Effective mass along ∇x from the ground state's density, in an orthorhombic lattice with space group P2₁2₁2

In the infinite continuum, H = −∇² + (∇²√ρ)/√ρ has ground state √ρ, where

ρ = 1 − 0.08 C₁ − 0.35 C₂ + 0.25 C₃ − 0.25 C₄
C₁ = cos z
C₂ = cos x cos y
C₃ = cos x sin z
C₄ = sin x sin y sin z

The coordinates are the phases of the reciprocal basis vectors, in which ∇² = ∂x² + 1.5∂y² + 2∂z². For small k along ∇x the lowest band is φ|k|². Bound φ = m/m*, which is also a mean-field condensate's superfluid fraction at this density.

Bounds are rounded outwards (lower ones down, upper ones up). Percentages come from the printed numbers.

For periodic u, the state √ρ exp(iκ(x + u)) has energy κ²J, where J = ⟨ρ|∇(x + u)|²⟩ is a mean over the cell. The best u is exact to order κ², so φ = min J. Subdividing the cell proves 0.38 ≤ ρ ≤ 1.62, so φ ≥ 0.38. By Cauchy–Schwarz, any conserved current also gives a lower bound. A uniform one gives φ ≥ 1/⟨1/ρ⟩ ≥ 0.93, and straight streamlines (Leggett) the mean of each line's harmonic mean, φ ≥ 0.94. At fixed x, ρ averages to 1, so no u(x) improves on φ ≤ 1.

Any u has a residual r = ∇·ρ∇(x + u), and correcting it would lower J by exactly ⟨r (−∇·ρ∇)⁻¹ r⟩. Replacing ρ there by its extremes puts the minimum between J − R/0.38 and J − R/1.62, where R = ⟨r (−∇²)⁻¹ r⟩. These 17 waves are needed, with −∇²f = tf:

wave | t | mean square
f₁ = sin x cos y | 2.5 | 1/4
f₂ = sin x sin z | 3 | 1/4
f₃ = cos x sin y sin z | 4.5 | 1/8
f₄ = sin y | 1.5 | 1/2
f₅ = sin 2x | 4 | 1/2
f₆ = sin x cos y cos z | 4.5 | 1/8
f₇ = cos 2x sin y | 5.5 | 1/4
f₈ = sin 2x cos y sin z | 7.5 | 1/8
f₉ = sin 2y sin z | 8 | 1/4
f₁₀ = sin x sin 2z | 9 | 1/4
f₁₁ = sin y cos 2z | 9.5 | 1/4
f₁₂ = sin 2x cos 2y | 10 | 1/4
f₁₃ = cos x sin y sin 2z | 10.5 | 1/8
f₁₄ = cos 2x sin 2y sin z | 12 | 1/8
f₁₅ = sin 2x cos 2z | 12 | 1/4
f₁₆ = cos 2x sin y cos 2z | 13.5 | 1/8
f₁₇ = sin 2x cos 2y cos 2z | 18 | 1/8

∇x·∇C₁ = 0, ∇x·∇C₂ = −f₁, ∇x·∇C₃ = −f₂ and ∇x·∇C₄ = f₃. So u = 0 has r = 0.35 f₁ − 0.25 f₂ − 0.25 f₃ and R = 0.35²×(1/4)/2.5 + 0.25²×(1/4)/3 + 0.25²×(1/8)/4.5 ≈ 0.01919, giving 0.949 ≤ φ ≤ 0.989. Next vary u in f₁, f₂ and f₃.

−∇·(C₁∇f₁) = (5/2) f₆
−∇·(C₂∇f₁) = (1/2) f₅ + (5/4) f₁₂
−∇·(C₃∇f₁) = (7/4) f₈
−∇·(C₄∇f₁) = (3/4) f₉ − (5/4) f₁₄
−∇·(C₁∇f₂) = (5/2) f₁₀
−∇·(C₂∇f₂) = 2 f₈
−∇·(C₃∇f₂) = (1/2) f₅ − (3/2) f₁₅
−∇·(C₄∇f₂) = −(1/2) f₇ − f₁₁ + (3/2) f₁₆
−∇·(C₁∇f₃) = (13/4) f₁₃
−∇·(C₂∇f₃) = (5/4) f₉ + (7/4) f₁₄
−∇·(C₃∇f₃) = (3/8) f₄ + (7/8) f₇ − (11/8) f₁₁ − (15/8) f₁₆
−∇·(C₄∇f₃) = (1/4) f₅ − (5/8) f₁₂ − (3/4) f₁₅ + (9/8) f₁₇

With coefficients c₁, c₂ and c₃, J = 1 − 0.175 c₁ + 0.125 c₂ + 0.0625 c₃ + 0.625 c₁² + 0.75 c₂² + 0.5625 c₃². Near its minimum, u = 0.14 f₁ − 0.08 f₂ − 0.06 f₃ has J ≈ 0.98083 and
r = −0.01 f₂ + 0.02 f₃ + 0.005625 f₄ + 0.03075 f₅ + 0.028 f₆ + 0.023125 f₇ − 0.11725 f₈ − 0.016 f₁₀ − 0.000625 f₁₁ + 0.070625 f₁₂ − 0.0156 f₁₃ − 0.0805 f₁₄ − 0.01875 f₁₅ − 0.058125 f₁₆ − 0.016875 f₁₇.
Then R ≈ 0.000666 (its largest parts being 34% from f₈, 19% from f₁₂ and 18% from f₅), so 0.9790 ≤ φ ≤ 0.9805. The best u has the symmetry of ∇x·∇ρ, and all such waves up to a cutoff give:

symmetrized waves in u | J ≤ | φ ≥ | φ ≤ | width/(1 − φ) | time
7 with t ≤ 4.5 | 0.9807 | 0.9793 | 0.9804 | 5.5% | 1 ms
16 with t ≤ 9 | 0.98037 | 0.97968 | 0.98021 | 2.7% | 4 ms
36 with t ≤ 15.5 | 0.980099 | 0.980046 | 0.980087 | 0.21% | 1 ms
80 with t ≤ 25.5 | 0.9800764 | 0.9800721 | 0.9800754 | 0.017% | 5 ms
178 with t ≤ 44 | 0.98007441 | 0.98007418 | 0.98007436 | 0.00090% | 6 ms

So 1.02033074 ≤ m*/m ≤ 1.02033094. Second order in ρ − 1 gives 1 − 0.01919, which is provably too high, by about 3.7% of 1 − φ. Along ∇y, φ lies in [0.9783, 0.9784], so that direction is heavier. Along ∇z, φ lies in [0.9822, 0.9823], so that direction is lighter.

Changing the modulation gives:

ρ | second order | certified φ
1 − 0.04 C₁ − 0.175 C₂ + 0.125 C₃ − 0.125 C₄ | 0.9952 | [0.9951, 0.9952]
1 − 0.35 C₂ + 0.25 C₃ − 0.25 C₄ | 0.9808 | [0.9801, 0.9802]
1 − 0.08 C₁ + 0.25 C₃ − 0.25 C₄ | 0.9931 | [0.9929, 0.9930]
1 − 0.08 C₁ − 0.35 C₂ − 0.25 C₄ | 0.9860 | [0.9857, 0.9858]
1 − 0.08 C₁ − 0.35 C₂ + 0.25 C₃ | 0.9825 | [0.9819, 0.9820]